Bounds on the spin states of a ligand-bridged chain of three spin-1 ions, with a hole

The cluster has eight orbitals and nine electrons, with model parameters in eV:
- ions A, B and C: orbitals d₁ and d₂ at ε = −1; U = 3, J = 0.5
- ligands L and M: orbital p at ε = −4; U = 4
Each atom has Σ εᵢnᵢ + U Σ nᵢ↑nᵢ↓, plus Kanamori's (U − 5J/2)nᵢnⱼ − 2J Sᵢ·Sⱼ + J(c†ᵢ↑c†ᵢ↓cⱼ↓cⱼ↑ + h.c.) for each pair of its orbitals. The hopping −t Σσ (c†ᵢσ cⱼσ + h.c.) has t = 0.6 for A(d₁)–L(p), B(d₁)–L(p), B(d₁)–M(p) and C(d₁)–M(p).

E(S) is this finite model's lowest energy with total spin S, measured from −10 eV, the rounded minimum without hopping. Which spin is lowest, and how much of the Hilbert space does a proof need?

Bounds are rounded outwards (lower ones down, upper ones up). Differences and percentages come from the printed numbers.

Write n(s) for an atom with n electrons and spin s. The atomic multiplets used below are
- A, B and C: 1(1/2) at −1; 2(1) at −0.5; 2(0) at 0.5; 3(1/2) at 3.5
- L and M: 1(1/2) at −4; 2(0) at −4

Sort the states of spin S into classes by the multiplet on each atom, merging classes that differ by a symmetry of the bond pattern. If a state's parts have lengths xₖ, then ⟨H⟩ ≥ Σ fₖxₖ² − 2Σ τₖₗxₖxₗ, where fₖ is class k's atomic energy and τₖₗ, for l < k, is the norm of the hopping between two classes. So this comparison matrix's lowest eigenvalue bounds E(S) from below. H also conserves the parity of the electron count in each of {A(d₁), L(p), B(d₁), M(p), C(d₁)}, A(d₂), B(d₂) and C(d₂), so each parity sector can have its own matrix, and E(S) is at least the least of their bounds. Numerically a lowest state lies in (even, odd, odd, odd) for S = 1/2, 3/2 and 5/2. There the matrix has 60 classes for S = 1/2, 54 classes for S = 3/2 and 25 classes for S = 5/2, of which the table lists the main ones.

class | A L B M C | f | τ to earlier rows, S = 1/2 | τ to earlier rows, S = 3/2 | τ to earlier rows, S = 5/2 | x² at the bound, S = 5/2 | true weight
1 | 2(1) 2(0) 1(1/2) 2(0) 2(1) | 0 | – | – | – | 0.356 | 0.406
2 | 2(1) 2(0) 2(1) 2(0) 1(1/2) | 0 | – | – | – | 0.177 | 0.152
3 | 2(1) 2(0) 2(1) 1(1/2) 2(1) | 0.5 | 1.04 to 1, 0.735 to 2 | 1.04 to 1, 0.735 to 2 | 1.04 to 1, 0.735 to 2 | 0.377 | 0.363
4 | 2(1) 2(0) 1(1/2) 2(0) 2(0) | 1 | – | – | no such state | – | –
5 | 2(1) 2(0) 2(0) 2(0) 1(1/2) | 1 | – | – | no such state | – | –
6 | 2(1) 1(1/2) 2(1) 2(0) 2(0) | 1.5 | 0.735 to 4 | 0.735 to 4 | – | 0.0005 | <10⁻⁵
7 | 2(1) 2(0) 2(0) 1(1/2) 2(1) | 1.5 | 0.600 to 1, 0.735 to 5 | 0.600 to 1, 0.735 to 5 | 0.600 to 1 | 0.028 | 0.027
8 | 2(1) 2(0) 2(1) 1(1/2) 2(0) | 1.5 | 0.424 to 2, 0.735 to 4 | 0.424 to 2, 0.735 to 4 | 0.424 to 2 | 0.006 | 0.005
9 | 2(1) 1(1/2) 3(1/2) 2(0) 1(1/2) | 4 | 0.600 to 2, 0.600 to 5 | 0.600 to 2, 0.600 to 5 | 0.600 to 2 | 0.004 | 0.003
10 | 2(1) 2(0) 3(1/2) 1(1/2) 1(1/2) | 4 | 0.600 to 2, 0.600 to 5 | 0.600 to 2, 0.600 to 5 | 0.600 to 2 | 0.003 | 0.003
11 | 3(1/2) 1(1/2) 1(1/2) 2(0) 2(1) | 4 | 0.849 to 1, 0.600 to 4 | 0.849 to 1, 0.600 to 4 | 0.849 to 1 | 0.013 | 0.015
12 | 3(1/2) 1(1/2) 2(1) 2(0) 1(1/2) | 4 | 0.600 to 2 | 0.600 to 2 | 0.600 to 2 | 0.004 | 0.003
13 | 2(1) 1(1/2) 3(1/2) 1(1/2) 2(1) | 4.5 | 0.849 to 3, 0.735 to 7, 1.04 to 9 | 0.849 to 3, 0.735 to 7, 1.04 to 9 | 0.849 to 3, 0.735 to 7, 0.735 to 9 | 0.014 | 0.009
14 | 3(1/2) 1(1/2) 2(1) 1(1/2) 2(1) | 4.5 | 0.600 to 3, 0.600 to 6, 0.735 to 11, 0.735 to 12 | 0.600 to 3, 0.600 to 6, 0.735 to 11, 0.735 to 12 | 0.600 to 3, 0.600 to 6, 0.735 to 11, 0.735 to 12 | 0.009 | 0.007
the rest | … | … | … | … | … | 0.008 | 0.007

With their entries unrounded, the whole matrices' lowest eigenvalues are at least −1.4576, −1.4569 and −1.4032. Next, keep all states below a cut in f. Alone they give an upper bound. Keeping their coupling to the rest, whose own block is replaced by floors from its comparison matrix, gives a lower bound. For S = 5/2 the cuts keep 12, 30, 126, 186 and 216 of 216 states. The last row is a verified diagonalization, and the others took 59 s in all.

method | E(1/2) | E(3/2) | E(5/2)
classes by charge alone | ≥ −1.7180 | ≥ −1.6920 | ≥ −1.5840
classes by multiplet | ≥ −1.5657 | ≥ −1.5640 | ≥ −1.4785
classes by multiplet and parity | ≥ −1.4576 | ≥ −1.4569 | ≥ −1.4032
cut at 1 eV | [−1.458, −0.928] | [−1.457, −0.941] | [−1.404, −0.953]
cut at 3 eV | [−1.440, −1.010] | [−1.432, −1.020] | [−1.359, −1.030]
cut at 6 eV | [−1.2928, −1.2031] | [−1.2988, −1.2119] | [−1.2735, −1.2189]
cut at 10 eV | [−1.2587, −1.2531] | [−1.2672, −1.2628] | [−1.2734, −1.2707]
cut at 16 eV | [−1.2574, −1.2573] | [−1.2665, −1.2664] | [−1.2734, −1.2733]
all states | [−1.25735, −1.25734] | [−1.26649, −1.26648] | [−1.27339, −1.27338]

For S = 5/2 the multiplet bound in the sector shown misses the last row's upper end by 0.12982 eV, or 10% of |E(5/2)|, which measures the gain from hopping. Making the true state's couplings between classes all negative changes nothing, so the slack comes from its parts not attaining the norms and floors. The ground state is a sextet, as the same diagonalization puts the spins not shown at or above 0.246 eV, and the quartet is 6.89 to 6.91 meV higher. Given its upper bound, the rows down to the cut at 10 eV already exclude the other spins shown. Comparing the bounds by multiplet and parity with each other would wrongly favour S = 1/2.

With every hopping scaled, the bound by multiplet and parity and a numerical eigenvector give these brackets.

factor | E(1/2) | E(3/2) | E(5/2) | width/|E(5/2)|
0.25 | [−0.181, −0.155] | [−0.181, −0.157] | [−0.180, −0.160] | 13%
0.5 | [−0.536, −0.468] | [−0.536, −0.473] | [−0.530, −0.478] | 11%
1.5 | [−2.599, −2.184] | [−2.593, −2.191] | [−2.420, −2.190] | 11%
2 | [−3.923, −3.219] | [−3.900, −3.216] | [−3.538, −3.192] | 11%